A moment bootstrap for the ionic Hubbard model on the square lattice at n = 3/2

Spin-½ electrons move on an infinite two-dimensional lattice with sites A and B in each cell. Each cell's bonds, with the far end's cell offset in brackets, are A–B, B–A(1,0), B–A(0,1), B–A(1,1). Each site has four bonds.

  H = −Σ_bonds t T_ij + Σ_sites [U d_i + ε n_i],

with T_ij = Σ_σ (c†_iσ c_jσ + h.c.), n_i = n_i↑ + n_i↓ and d_i = n_i↑ n_i↓. Here t = 1 and U = 3; ε = 0.5 on A; ε = −0.5 on B. There are n = 3/2 electrons per site, or 3 per cell, and e is the ground-state energy per site. Which families of operators raise the lower bound on e most?

Bounds on e are rounded outwards (lower ones down, upper ones up). Gaps and percentages come from the rounded bounds.

For any operators O_a, the matrix ⟨O_a† O_b⟩ is positive semidefinite. The expectation values (moments) of a ground state averaged over the symmetries of H obey this. So the least energy of all symmetric moments that do, and that have the given density, is a lower bound, which a sum of squares certifies. Sites are named by position, so B10 is site B of cell (1,0). The equations of motion
  [c↑(A11), H] = −[c↑(B00) + c↑(B01) + c↑(B10) + c↑(B11)] + 0.5 c↑(A11) + 3 n↓(A11) c↑(A11),
  [c↑(B00), H] = −[c↑(A00) + c↑(A01) + c↑(A10) + c↑(A11)] − 0.5 c↑(B00) + 3 n↓(B00) c↑(B00)
suggest which O to try.

Positive density matrices on single bonds, kept throughout, give e ≥ −0.5156. At that optimum the amplitudes g = ⟨c†_i↑ c_j↑⟩ around site A have Σg² = 4 × 0.248² ≈ 0.246, above Pauli's limit ⟨n↑⟩(1 − ⟨n↑⟩) = 0.719 × 0.281 ≈ 0.202. Operators are taken from windows: those of radius 0 to 2, counted in bonds, around the sites A00 B00 A01 hold 3, 10 and 21 sites. Taking as O every c_i and c†_i in the largest window gives 0.0985. That optimum has Σg² = 4 × 0.1696² ≈ 0.115. The site is empty, spin up, spin down or doubly occupied with probabilities 0, 0.295, 0.295 and 0.410, for which Cauchy–Schwarz allows 0.295(√0 + √0.410)² ≈ 0.121. Adding b_iσ = (2n_i,−σ − 1)c_iσ gives 0.2109. With windows of radius 0, 1 and 2 this bound is −0.5019, 0.1442 and 0.2109.

Upper bounds come from trial states. Uncorrelated sites, filled at random so as to minimize just the on-site terms, have energy 1.25. A Hartree–Fock state with no appreciable local spins and about equal densities on equivalent sites gives e ≤ 0.3552. Separate strips holding 7/8 of the bonds, in matrix-product states of bond dimension 50, give e ≤ 0.4206. A gap is the distance from a lower bound to 0.3552, relative to the energy 1.25 − 0.3552 = 0.8948 gained over the uncorrelated sites.

Each round now tries every remaining family and keeps the best. One-site operators fill the window of radius 2, and the others that of radius 1, which has 12 bonds. Here a pair i, j is a bond; l is two bonds from i; ñ_i = n_i − 1; S is the spin. Adjoints and all spin components are included. The 4-site ρ is the density matrix of the sites B00 A01 B01 A11. A ground state also has ⟨[H, O]⟩ = 0, which is tried for number-conserving O of low degree whose equation needs no new moments. Each entry is the rise of the rounded lower bound, in percent of the distance 0.1443 from 0.2109 to the upper bound, and 0 stands for anything under 0.05.
family | new moments at first | round 1 | round 2 | round 3 | round 4 | round 5 | round 6
{n_i, n_i², S_i, c†_i c_j} | 194 | 0.1 | 0.1 | 0.1 | 0.1 | 0.1 | 0
{c_i c_i, c_i c_j} | 68 | 0 | 0 | 0 | 0 | 0 | 0
ñ_i c_j | 139 | 5.5 | 1.7 | kept | kept | kept | kept
S_i c_j | 172 | 9.2 | kept | kept | kept | kept | kept
c†_i c_j c_j | 139 | 1.2 | 0.3 | 0.4 | kept | kept | kept
S_i S_j | 37 | 0 | 0 | 0 | 0 | 0 | 0
S_i b_j | 172 | 4.5 | 0.7 | 0.3 | 0.2 | 0.3 | 0.1
c†_i c_l | 114 | 0 | 0 | 0 | 0 | 0 | 0
4-site ρ | 288 | 0.6 | 0.3 | 0.4 | 0.4 | 0.4 | kept
⟨[H, O]⟩ = 0 | 0 | 0 | 0.1 | 0.1 | 0.8 | kept | kept
Once c†_i c_j c_j is in, the gain from ⟨[H, O]⟩ = 0 grows from 0.1% to 0.8%. Most of what S_i b_j offered in round 1 is also supplied by S_i c_j. Most of what ñ_i c_j offered in round 1 is also supplied by S_i c_j.

In the ladder each row adds to those above it. The last columns are some uncertified means at one optimum. Sums and limits use their unrounded values.
added | moments | largest matrix | seconds for this solve alone | lower bound | gap | d_i on A | n_i on A | d_i on B | T_ij | S_i·S_j | Σg² | its Cauchy–Schwarz limit
bonds only | 14 | 4 | <0.1 | −0.5156 | 97% | 0.438 | 1.438 | 0.562 | 0.992 | 0.000 | 0.246 | 0.123
c_i | 32 | 21 | <0.1 | 0.0985 | 29% | 0.410 | 1.410 | 0.590 | 0.678 | −0.029 | 0.115 | 0.121
b_i | 73 | 42 | <0.1 | 0.2109 | 16% | 0.444 | 1.417 | 0.595 | 0.652 | −0.130 | 0.106 | 0.182
S_i c_j | 245 | 66 | 0.2 | 0.2242 | 15% | 0.449 | 1.416 | 0.604 | 0.656 | −0.051 | 0.108 | 0.188
ñ_i c_j | 444 | 90 | 0.5 | 0.2267 | 14% | 0.451 | 1.416 | 0.604 | 0.657 | −0.049 | 0.108 | 0.190
c†_i c_j c_j | 701 | 114 | 2 | 0.2273 | 14% | 0.452 | 1.416 | 0.604 | 0.657 | −0.049 | 0.108 | 0.190
⟨[H, O]⟩ = 0 | 701 | 114 | 1 | 0.2285 | 14% | 0.456 | 1.418 | 0.603 | 0.660 | −0.048 | 0.109 | 0.192
4-site ρ | 921 | 114 | 3 | 0.2291 | 14% | 0.457 | 1.419 | 0.603 | 0.660 | −0.048 | 0.109 | 0.192
S_i b_j | 1295 | 138 | 6 | 0.2293 | 14% | 0.457 | 1.419 | 0.603 | 0.660 | −0.048 | 0.109 | 0.192
all the others at once | 1888 | 138 | 9 | 0.2294 | 14% | 0.457 | 1.419 | 0.603 | 0.660 | −0.048 | 0.109 | 0.192

From the bound 0.2293 after round 6, leaving out c_i costs 0.1652; b_i costs 0.0237; S_i c_j costs 0.0073; ñ_i c_j costs 0.0031; c†_i c_j c_j costs 0.0016; ⟨[H, O]⟩ = 0 costs 0.0011; 4-site ρ costs 0.0004; S_i b_j costs 0.0002.

The gap 0.1258 of the best bound splits among the terms of H by the difference of their uncertified means:
term | coefficient per site | mean in the bound | in the best trial state | part of the gap
d_i on A | 1.5 | 0.457 | 0.505 | 0.072
n_i on A | 0.25 | 1.419 | 1.422 | 0.001
d_i on B | 1.5 | 0.603 | 0.623 | 0.030
n_i on B | −0.25 | 1.581 | 1.578 | 0.001
T_ij | −2 | 0.660 | 0.649 | 0.022

Result: 0.2294 ≤ e ≤ 0.3552, a gap of 14%.